Spin-1 Ising chain, with J₁, J₂, K₁, L, W and D

An infinite chain has spins S = 0 or ±1. The energy is the sum over i of w = J₁Sᵢ₋₁Sᵢ + J₂Sᵢ₋₂Sᵢ + K₁Sᵢ₋₁²Sᵢ² + LSᵢ₋₂Sᵢ₋₁²Sᵢ + WSᵢ₋₂Sᵢ₋₁Sᵢ + DSᵢ². Bound the least energy per site, E₀, over all sequences, for (J₁, J₂, K₁, L, W, D) = (3, 4, 1, −1, −2, 2), (3, 5, 5, 3, 1, 1) and (−8, 4, 3, 6, −7, 6).

A sequence is a walk v → v′ on 9 states, the last two symbols, and w(x) is the cost of appending x. For any function u, u(v′) − u(v) telescopes, so E₀ ≥ min [w + u(v′) − u(v)] over all steps. Any cycle's mean cost is an upper bound, and the best u reaches the minimum mean cycle.

For (3, 4, 1, −1, −2, 2), no step is cheaper than appending + to −−, so E₀ ≥ −3 − 4 + 1 + 1 − 2 + 2 = −5. Let fₖ(v) = min [w + fₖ₋₁(v′)], with f₀ = 0, be the least cost of k steps from v.

v | w(+) | w(0) | w(−) | f₁ | f₂ | f₃ | f₄ | f₅ | f₆
++ | 7 | 0 | −1 | −1 | −2 | −5 | −5 | −7 | −8
+0 | 6 | 0 | −2 | −2 | −2 | −4 | −4 | −6 | −8
+− | 5 | 0 | 1 | 0 | −4 | −4 | −6 | −7 | −8
0+ | 6 | 0 | 0 | 0 | −2 | −4 | −4 | −6 | −7
00 | 2 | 0 | 2 | 0 | 0 | 0 | −2 | −2 | −4
0− | 0 | 0 | 6 | 0 | −2 | −2 | −4 | −6 | −6
−+ | 5 | 0 | 1 | 0 | −2 | −3 | −4 | −5 | −6
−0 | −2 | 0 | 6 | −2 | −2 | −4 | −6 | −6 | −8
−− | −5 | 0 | 11 | −5 | −5 | −7 | −8 | −9 | −10

Cutting the walk into free pieces of k steps gives E₀ ≥ min fₖ/k = −5, −5/2, −7/3, −2, −9/5, −5/3. Karp's algorithm finds the cycle (+0−0+−−), which gives E₀ ≤ −8/7, leaving gaps of 32%, 11%, 9.8%, 7.1%, 5.4%, 4.3%. Gaps are relative to the full range of the energy per site, from the minimum to the maximum mean cycle, 85/7. Take u = min [fₖ + (8/7)k] over k = 0 to 6. Then no excess Δ = w + u(v′) − u(v) + 8/7 is negative:

v | u | Δ(+) | Δ(0) | Δ(−)
++ | −11/7 | 57/7 | 11/7 | 0
+0 | −8/7 | 54/7 | 16/7 | 0
+− | −12/7 | 55/7 | 10/7 | 0
0+ | −4/7 | 43/7 | 4/7 | 0
00 | 0 | 18/7 | 8/7 | 20/7
0− | −2/7 | 10/7 | 0 | 25/7
−+ | 0 | 32/7 | 0 | 3/7
−0 | −10/7 | 0 | 18/7 | 58/7
−− | −27/7 | 0 | 25/7 | 85/7

Δ vanishes along −− → −+ → +0 → 0− → −0 → 0+ → +− → −−, which repeats (+0−0+−−), so E₀ = (3K₁ + 2W + 5D − J₁ − 4J₂ − 2L)/7 = −8/7. No other cycle ties. A cheapest fault, …(+0−0+−−) +−− (+0−0+−−)…, pays 3/7 on −+ → +−. Now vary W alone. As E₀ is concave, certificates at the crossings and limits (not shown) prove the whole table.

a ground state | E₀ | range
(+−−) | 1 + W | W ≤ −11/5
(+0−0+−−) | (2W − 4)/7 | −11/5 ≤ W ≤ −3/2
(+0−0) | −1 | −3/2 ≤ W ≤ 3/2
(++−0+0−) | (−4 − 2W)/7 | 3/2 ≤ W ≤ 11/5
(++−) | 1 − W | W ≥ 11/5

For (3, 5, 5, 3, 1, 1), no step is cheaper than appending − to ++, so E₀ ≥ −3 − 5 + 5 − 3 − 1 + 1 = −6.

v | w(+) | w(0) | w(−) | f₁ | f₂ | f₃ | f₄
++ | 18 | 0 | −6 | −6 | −6 | −10 | −10
+0 | 6 | 0 | −4 | −4 | −4 | −8 | −8
+− | 10 | 0 | 2 | 0 | −4 | −4 | −8
0+ | 9 | 0 | 3 | 0 | −4 | −4 | −8
00 | 1 | 0 | 1 | 0 | 0 | −3 | −3
0− | 3 | 0 | 9 | 0 | −4 | −4 | −8
−+ | 0 | 0 | 12 | 0 | −6 | −6 | −10
−0 | −4 | 0 | 6 | −4 | −4 | −8 | −8
−− | −4 | 0 | 16 | −4 | −4 | −10 | −10

So E₀ ≥ min fₖ/k = −6, −3, −10/3, −5/2. Karp's algorithm finds the cycle (++−−), which gives E₀ ≤ −2, leaving gaps of 20%, 5.0%, 6.7%, 2.5%. Gaps are relative to the full range, 20. Take u = min [fₖ + 2k] over k = 0 to 4. Then no excess Δ = w + u(v′) − u(v) + 2 is negative:

v | u | Δ(+) | Δ(0) | Δ(−)
++ | −4 | 20 | 4 | 0
+0 | −2 | 10 | 4 | 0
+− | 0 | 10 | 0 | 0
0+ | 0 | 7 | 0 | 5
00 | 0 | 3 | 2 | 3
0− | 0 | 3 | 0 | 7
−+ | −2 | 0 | 2 | 16
−0 | −2 | 0 | 4 | 10
−− | −4 | 0 | 4 | 18

Δ vanishes along −− → −+ → ++ → +− → −−, which repeats (++−−), so E₀ = K₁ + D − J₂ − L = −2. The only other such cycle, (+0−0), shares no state with it, so there is no residual entropy. Now vary W alone.

a ground state | E₀ | range
(+−−) | (7 + 3W)/3 | W ≤ −76/15
(+0−0+−−) | (2W − 9)/7 | −76/15 ≤ W ≤ −5/2
(++−−) | −2 | −5/2 ≤ W ≤ 5/2
(++−0+0−) | (−9 − 2W)/7 | 5/2 ≤ W ≤ 76/15
(++−) | (7 − 3W)/3 | W ≥ 76/15

For (−8, 4, 3, 6, −7, 6), no step is cheaper than appending − to +−, so E₀ ≥ −8 − 4 + 3 − 6 − 7 + 6 = −16.

v | w(+) | w(0) | w(−) | f₁ | f₂ | f₃ | f₄
++ | 4 | 0 | 14 | 0 | −2 | −2 | −4
+0 | 10 | 0 | 2 | 0 | 0 | 0 | 0
+− | 34 | 0 | −16 | −16 | −16 | −18 | −18
0+ | 1 | 0 | 17 | 0 | 0 | −1 | −1
00 | 6 | 0 | 6 | 0 | 0 | 0 | 0
0− | 17 | 0 | 1 | 0 | 0 | −1 | −1
−+ | −2 | 0 | 20 | −2 | −2 | −4 | −4
−0 | 2 | 0 | 10 | 0 | 0 | 0 | 0
−− | 0 | 0 | 18 | 0 | −2 | −2 | −4

So E₀ ≥ min fₖ/k = −16, −8, −6, −9/2. Karp's algorithm finds the cycle (++−−), which gives E₀ ≤ −1, leaving gaps of 54%, 25%, 18%, 13%. Gaps are relative to the full range, 28. Take u = min [fₖ + k] over k = 0 to 4. Then no excess Δ = w + u(v′) − u(v) + 1 is negative:

v | u | Δ(+) | Δ(0) | Δ(−)
++ | 0 | 5 | 1 | 0
+0 | 0 | 11 | 1 | 3
+− | −15 | 49 | 16 | 0
0+ | 0 | 2 | 1 | 3
00 | 0 | 7 | 1 | 7
0− | 0 | 17 | 1 | 2
−+ | −1 | 0 | 2 | 7
−0 | 0 | 3 | 1 | 11
−− | 0 | 0 | 1 | 19

Δ vanishes along −− → −+ → ++ → +− → −−, which repeats (++−−), so E₀ = K₁ + D − J₂ − L = −1. No other cycle ties. A cheapest fault, …(++−−) +++−− (++−−)…, pays 5 on ++ → ++. Now vary J₂ alone.

a ground state | E₀ | range
(+) | J₂ | J₂ ≤ 0
(0) | 0 | 0 ≤ J₂ ≤ 3
(++−−) | 3 − J₂ | J₂ ≥ 3